OH⁸⁺ at a bond length of 1, lowest δ state: a short moment bootstrap, with its complete proof

An electron moves around two fixed nuclei on the z axis: A, of charge 8, at z = −0.5, and B, of charge 1, at z = 0.5. Its distances are a from A and b from B. E is the lowest level with angular momentum 2 about the z axis. In atomic units, without the constant Coulomb energy between A and B,
  H = −∇²/2 + V, with V = −8/a − 1/b.
A large variational calculation gives a computed E, which guides the searches but is not used in the proofs. The task is to bound E from both sides without a basis set, by a proof that can be checked by hand.

The configurations are |a − b| ≤ 1 ≤ a + b. Let c = (a² + b² − 1)/(2ab), the cosine of the angle between the directions to A and B. The lowest state is unique and has no nodes beyond those that its symmetry forces, so it is χ times a function of a and b, where χ = (x + iy)². As ∇²χ = 0, ∇²(χf) = χΔf, where Δf = ∇²f + 2∇χ·∇f/χ. Then
  |∇a|² = 1, |∇b|² = 1, ∇a·∇b = c, Δa = 6/a, Δb = 6/b.

Let ψ be the lowest state, ⟨X⟩ the mean of X with weight |ψ|², and g = ∇ ln(ψ/χ). For any function f, ⟨f(H − E)⟩ = 0, which after integrating by parts reads
  ⟨f|g|²/2 + f(V − E) − Δf/4⟩ = 0.
For any vector field Y, integrating by parts gives
  ⟨Y·g + div Y/2⟩ = 0,
where div includes the weight |χ|², so that div(h∇v) = ∇h·∇v + hΔv. Here Y and ∇f must stay bounded near the charges, have no jumps, and grow at most like a power, so that no boundary term is left. The bootstrap keeps a few of these identities, forgets that they come from a wave function, and allows any probability distribution of the configuration and of g that satisfies them. The bound is the lowest energy of any allowed distribution. An identity that this distribution already satisfies can't improve it alone. One that it violates may not either, if other distributions tie with it. To prove a bound, add the identities with multipliers, so that f and Y become sums. Completing the square in g gives
  ⟨f(V − E) − Δf/4 + div Y/2 − |Y|²/(2f)⟩ ≤ 0, provided that f ≥ 0.
So if the function in these brackets is nowhere negative with E₀ in place of E, then (E − E₀)⟨f⟩ ≥ 0, and E ≥ E₀. “Proved” means that this was verified rigorously for all configurations by Bernstein subdivision. Proved bounds are rounded outwards, the window comes from the printed bounds, and its percentage is rounded up. Limits are for ε → 0⁺, and a vanishing probability can still add to a mean that is large there. The distributions are rounded, so they meet even the kept identities only to within about 3% of their terms.

Each round scans a list of 9 simple identities for single additions, taking each f with its matching Y. It also looks for groups, by adding all the identities up to some degree and, if they gain, dropping the least useful in turn. It sets aside additions that gain too little, are numerically doubtful, or would bring more than 6 new identities or 12 in all. Of the rest it keeps the one with the largest estimate of ln(old gap/new gap)/(n + 1), even if another has a better bound. Here n is the number of identities added, and the gap is to the computed E. Any other additions shown are picked afterwards, and only if their bounds are worse and don't nearly tie. The tests on the distributions also come afterwards, and play no part in the choice.

Start with (1), (2) and (3):
  (1) f = 1: ⟨|g|²⟩/2 − 8⟨1/a⟩ − ⟨1/b⟩ − E = 0.
  (2) Y = ∇a: ⟨∇a·g⟩ + 3⟨1/a⟩ = 0.
  (3) Y = ∇b: ⟨∇b·g⟩ + 3⟨1/b⟩ = 0.
With f = 1 and Y = 2.667∇a + 0.334∇b, E ≥ −4.51 is proved.
The allowed distribution with the lowest energy is about this one (computed), which no wave function has:
  probability 1 at a = 2, b = 3 (on the axis, on the side of A), with g = −2.67∇a − 0.33∇b
  probability 0.67ε at a = 1 + ε, b = ε (at B), with g = −2.67∇a − 0.33∇b
  probability 0.5ε at a = ε, b = 1 + ε (at A), with g = −2.67∇a − 0.33∇b

Round 1. Some of the candidate identities, tested on this distribution with E = −4.51:
  (4) f = b: ⟨b|g|²⟩/2 − 3⟨1/b⟩/2 − 1 − 8⟨b/a⟩ − E⟨b⟩ = 0.
    Here the left side is 13.5 − 1.5 − 1.0 − 16.0 + 13.5 ≈ 8.5.
  (5) Y = a∇a: ⟨a∇a·g⟩ + 7/2 = 0.
    Here the left side is −6.00 + 3.50 ≈ −2.50.
  (6) Y = b∇a: ⟨b∇a·g⟩ + 3⟨b/a⟩ + ⟨c⟩/2 = 0.
    Here the left side is −9.00 + 6.00 + 0.50 ≈ −2.50.
  (7) Y = b∇b: ⟨b∇b·g⟩ + 7/2 = 0.
    Here the left side is −9.00 + 3.50 ≈ −5.50.
  (8) f = a: ⟨a|g|²⟩/2 − 3⟨1/a⟩/2 − 8 − ⟨a/b⟩ − E⟨a⟩ = 0.
    Here the left side is 9.00 − 1.50 − 8.00 − 1.34 + 9.02 ≈ 7.18.
  (9) Y = a∇b: ⟨a∇b·g⟩ + 3⟨a/b⟩ + ⟨c⟩/2 = 0.
    Here the left side is −6.00 + 4.01 + 0.50 ≈ −1.49.
Adding identities to those kept so far would give (computed):
  (4), (6) and (7): no gain (meaning under about 1% of what is left to gain)
  (5), (8) and (9): no gain
  (4), (5) and (6): E ≥ −4.275
Keep (4), (5) and (6). Leaving one of them out would give, for example (computed):
  (4) and (5) alone: no gain
  (4) and (6) alone: no gain
With none left out, the optimum is near f = 1 + 0.913b and Y = (2.27 − 0.173a + 2.83b)∇a + 0.929∇b.
The search goes on, and adds identities in one more round. A short proof is then sought for each round in turn, from the last back, and this is the latest round that gives one. The best bound proved along the way, by Bernstein subdivision, is E ≥ −4.264, with f = 1 − 0.24a + 0.5311b and Y = (2.385 − 0.75a + 1.6b)∇a + 0.577∇b.

No short proof is found for E₀ = −4.28, so settle for E₀ = −4.29. Try larger and larger scales for the multipliers, rounding them to whole numbers one at a time and optimizing the rest again. The shortest proof found has f = 32 + 27b and Y = (74 − 6a + 84b)∇a + 28∇b. Then
  Δf = 162/b
  div Y = 444/a + 168/b − 42 + 504b/a + 84c
  |Y|² = (74 − 6a + 84b)² + 784 + 56c(74 − 6a + 84b)
  U = f(V − E₀) − Δf/4 + div Y/2 = −34/a + 11.5/b + 89.28 + 36b/a + 115.83b + 42c
No term of f is negative, so it remains to show that 2fU ≥ |Y|². Multiply by D = 50ab, which is positive:
  2DU = −2100 + 1150a − 3400b + 2100a² + 8928ab + 5700b² + 11583ab²
  D|Y|² = −103600 + 8400a − 117600b + 103600a² + 313000ab + 103600b² − 8400a³ + 73200a²b + 613200ab² + 117600b³ + 1800a³b − 50400a²b² + 352800ab³
  N = D(2fU − |Y|²) = 36400 + 28400a − 47900b − 36400a² + 3746ab − 13000b² + 8400a³ − 16500a²b − 1488ab² + 36300b³ − 1800a³b + 50400a²b² − 40059ab³
Put a = 1 − v + w and b = v + w, with 0 ≤ v ≤ 1 and w ≥ 0. Then
  N = 36800 − 43254v − 81654w + 59366v² + 94224vw − 9942w² − 133371v³ − 63489v²w + 84735vw² + 82053w³ + 92259v⁴ + 76518v³w − 100800v²w² − 76518vw³ + 8541w⁴
Rounding each coefficient down gives N ≥ 10Q, where
  Q = 3680 − 4330v − 8170w + 5930v² + 9420vw − 995w² − 13400v³ − 6350v²w + 8470vw² + 8200w³ + 9220v⁴ + 7650v³w − 10100v²w² − 7660vw³ + 854w⁴
    Its terms come closest to cancelling near v = 0.75, w = 0.53, so try simple squares, including some that are small there, and choose among them by linear programming:
    = (1 − v)(3 − 5w)²(381 + 38v + 360w + 20v²) + 300v(2 − 3v)²(3v + 2w) + 1460vw(w − v²)² + 31w²(3 − 5w)² + 2840vw²(1 − v) + 5(1 − v)²(14v³ + 681vw² + 20w³ + 7vw³) + w(1 − v²)(30v² + 30w² + 1454v³ + 35vw²) + 3(1 − v)⁵(83 + 2w) + 2 + 2v + 14w + 2v² + w² + 220v²w + 15v⁴ + 256v³w + 10vw³ + 79w⁴ + 179v⁵ + 15v³w²
In the final forms, every term is a product of squares and of factors that are nonnegative in the allowed ranges, so N ≥ 0 everywhere, and E ≥ −4.29.

For an upper bound, try ψ = χP exp(−S), with S = α(a + b) and P a polynomial. With the parameters optimized (computed), a constant polynomial gives −3.8397. Add up to three more terms, one at a time, for as long as each closes at least 5% of the gap to the computed E and leaves the working short.
For the first of them, 13 candidates are tried. The best, and a few of those that do clearly worse, would give:
  a³: −3.8638
  (a − b)²: −3.8420
  b⁴: −4.1951
  a²: −3.8955
  b²: −4.1384
Keep b⁴.
The other 12 are tried for the next term, and are listed in the same way:
  b: −4.2193
  b³: −4.2058
  a: −4.1966
Keep b.
The other 11 are tried for the next term, and are listed in the same way:
  (a − b)⁴: −4.2201
  (a + b)²: −4.2277
  a³: −4.2248
  ab: −4.2304
  b³: −4.2243
Keep ab.

Take S = 7(a + b)/3 and P = 1 + 10b⁴ + 24b − 8ab. By the variational principle E ≤ ⟨WP² + |∇P|²/2⟩/⟨P²⟩, where ⟨X⟩ is now the mean of X with weight |χ|² exp(−2S). Here
  W = V + ΔS/2 − |∇S|²/2 = −1/a + 6/b − 49(1 + c)/9
  P² = 1 + 48b − 16ab + 576b² − 384ab² + 64a²b² + 20b⁴ + 480b⁵ − 160ab⁵ + 100b⁸
  |∇P|²/2 = 288 − 192a + 32a² + 32b² − 192bc + 64abc + 960b³ − 320ab³ − 320b⁴c + 800b⁶
Put a = 0.5(λ + μ) and b = 0.5(λ − μ). The volume element times |χ|² is proportional to (1 − μ²)²(λ² − 1)²(λ² − μ²), with μ from −1 to 1 and λ from 1 to ∞. Every integrand is then a polynomial times exp(−kλ), and the integrals Aₙ of λⁿ exp(−kλ) obey Aₙ = A₀ + nAₙ₋₁/k.
With the exact means, ⟨P²⟩ ≈ 1841.63 and ⟨WP² + |∇P|²/2⟩ ≈ −7790.07, which proves E ≤ −4.2299.

Together, −4.29 ≤ E ≤ −4.2299, a window of 0.0601. The continuum for this symmetry starts at 0, so the state is bound, and the window is at most 1.5% of its binding energy.